Ground-state bootstrap of coupled anharmonic modes

On the whole of ℝ², with ħ = 1, H = ½(p_x² + p_y²) + V and
  V = x² + 0.5y² + y⁴ + 0.5xy.
Bound the ground energy E₀ on both sides.

Bounds, including derived ones, are rounded outwards (lower ones down, upper ones up). Widths, growth factors and percentages come from the printed numbers, and keep two significant digits.

The ground state is invariant under (x, y) → (−x, −y). The partial derivatives of V are
  V_x = 2x + 0.5y
  V_y = 4y³ + 0.5x + y
Stationarity, ⟨[H, O]⟩ = 0, gives
  O = xp_x: ⟨p_x²⟩ = 2⟨x²⟩ + 0.5⟨xy⟩
  O = yp_y: ⟨p_y²⟩ = 4⟨y⁴⟩ + 0.5⟨xy⟩ + ⟨y²⟩
  O = xp_y − yp_x: 4⟨xy³⟩ + 0.5⟨x²⟩ − ⟨xy⟩ − 0.5⟨y²⟩ = 0
So E₀ = ⟨ε⟩, with ε = 3y⁴ + 2x² + xy + y².

Every state has ⟨O†O⟩ ≥ 0, and the ground state also has ⟨O†[H, O]⟩ ≥ 0, as O cannot lower its energy. For O = ∂_x + W, with a polynomial W, these are ⟨P⟩ ≥ 0 and ⟨N⟩ ≥ 0, where
  P = xV_x + W² − W_x, N = ½V_xx − 2WV_x + 0.5|∇W|², and likewise in the other variables.

From below:
  O = ∂_x + 1.4x + 0.17y: P₁ = 3.96x² + 0.976xy + 0.0289y² − 1.4
  O = ∂_y + 0.17x + 1.5y: P₂ = 4y⁴ + 0.0289x² + 1.01xy + 3.25y² − 1.5
  ε − 0.5P₁ − 0.5P₂ = y⁴ + 0.00555x² + 0.007xy − 0.63945y² + 1.45
This equals 1.34 + Σ vᵀGv, where the positive pivots of G's Gaussian elimination show that it is a sum of squares:
  v = (y², 1), G = [1, −0.322225; −0.322225, 0.11], pivots ≈ 1.0, 0.0062
  v = (x, y), G = [0.00555, 0.0035; 0.0035, 0.005], pivots ≈ 0.0056, 0.0028
Hence E₀ ≥ 1.34.

From above:
  O = ∂_x + 1.4x: N₃ = −5.6x² − 1.4xy + 1.98
  O = ∂_y + 2.6y: N₄ = −20.8y⁴ − 2.6xy + 0.8y² + 3.88
  −ε − 0.36N₃ − 0.2N₄ = 1.16y⁴ + 0.016x² + 0.024xy − 1.16y² − 1.4888
This equals −1.79 + Σ vᵀGv:
  v = (y², 1), G = [1.16, −0.585; −0.585, 0.3012], pivots ≈ 1.2, 0.0062
  v = (x, y), G = [0.016, 0.012; 0.012, 0.01], pivots ≈ 0.016, 0.0010
Hence E₀ ≤ 1.79.

From below:
  O = ∂_x + 1.41x + 0.181y − 0.026y³: P₅ = 0.000676y⁶ − 0.07332xy³ − 0.009412y⁴ + 3.9881x² + 1.01042xy + 0.032761y² − 1.41
  O = ∂_x + 1.41x + 0.153y − 0.012y³: N₆ = 0.048xy³ + 0.012648y⁴ − 5.64x² − 2.022xy − 0.158508y² + 2.0057545
  O = ∂_y + 0.16x + 1.44y + 0.638y³: P₇ = 0.407044y⁶ + 0.20416xy³ + 5.83744y⁴ + 0.0256x² + 0.9608xy + 1.1596y² − 1.44
  O = ∂_y + 0.145x + 1.44y + 0.641y³: N₈ = −5.128y⁶ − 1.801xy³ − 10.9530355y⁴ − 0.145x² − 1.73xy + 5.88912y² + 1.5473125
  ε − 0.505P₅ − 0.0042N₆ − 0.605P₇ − 0.0482N₈ = 0.0005666y⁶ + 0.0001164xy³ + 0.0009850495y⁴ + 0.0011985x² + 0.0003323xy − 0.0012921554y² + 1.5002453686
This equals 1.499 + Σ vᵀGv:
  v = (y², 1), G = [0.0015850495, −0.0007960777; −0.0007960777, 0.0012453686], pivots ≈ 0.0016, 8.5×10⁻⁴
  v = (y³, x, y), G = [0.0005666, 0.0000582, −0.0003; 0.0000582, 0.0011985, 0.00016615; −0.0003, 0.00016615, 0.0003], pivots ≈ 5.7×10⁻⁴, 0.0012, 1.1×10⁻⁴
Hence E₀ ≥ 1.499.

Give weight 1 to y and weight 2 to x and each momentum. Both conditions, for all O up to a total weight, and stationarity, for products of two such O, form a semidefinite program in the moments. Its least and greatest ⟨H⟩ bound E₀, and its duals are checked exactly. The width between the bounds is relative to the zero-point energy, E₀ − min V ≈ 1.50.

constraints | free moments | lower | upper | width | seconds
⟨V⟩ with position moments only | 4 | −0.0001 | none | — | 0.02
weight 2, without ⟨O†[H, O]⟩ ≥ 0 | 4 | 1.34 | none | — | 0.02
weight 2 (6 operators) | 4 | 1.34 | 1.77 | 0.29 | 0.04
weight 3 (10 operators) | 8 | 1.5028 | 1.5135 | 0.0071 | 0.05
weight 4 (20 operators) | 13 | 1.50403922 | 1.50403998 | 5.1×10⁻⁷ | 0.08
weight 5 (30 operators) | 22 | 1.50403960 | 1.50403962 | 1.3×10⁻⁸ | 0.1

Trial states give E₀ ≤ 1.5109 (Hartree product) and E₀ ≤ 1.50403962 (44 oscillator states a variable). The bootstrap's upper bound passes the first at weight 4.

With constraints left out at weight 4, each bound's distance from the opposite end of the best interval, [1.50403960, 1.50403962], grows by the factor in brackets:

restriction | lower | upper
no O above weight 2 mixes variables | 1.504026 (×34) | 1.50494 (×2400)
⟨O†O⟩ only without momenta | 1.39 (×2.9×10⁵) | 1.5064 (×6200)
⟨O†[H, O]⟩ ≥ 0 only to weight 3, stationarity kept | 1.5028 (×3100) | 1.5135 (×25000)
⟨O†O⟩ only to weight 3 | 1.504020 (×49) | 1.50418 (×370)
no O of weight 4 acts on x | 1.504028 (×29) | 1.50426 (×580)

The same constraints bound other means. The further columns are uncertified.

mean of | certified at weight 4 | a loose optimum at weight 2, without ⟨O†[H, O]⟩ ≥ 0 | Hartree product state
x² | [0.35847, 0.35848] | 0.36 | 0.35
y² | [0.25939, 0.25940] | 0.33 | 0.26
xy | [−0.02759, −0.02758] | −0.041 | 0 within 10⁻⁴
x⁴ | [0.38550, 0.38551] | not fixed | 0.38
p_x² | [0.70315, 0.70316] | 0.70 | 0.71

The variance of x is at least 0.358, so the dipole sum rule makes its polarizability at least 4 × 0.358² ≥ 0.512. A Gaussian with variances 0.35 and 0.25 gives E₀ ≤ 1.5197, above the best upper bound by 1.0% of the zero-point energy. The harmonic approximation min V + ½Σω, with min V ≈ 0 and ω ≈ 0.89, 1.49, gives 1.19, which is provably too low.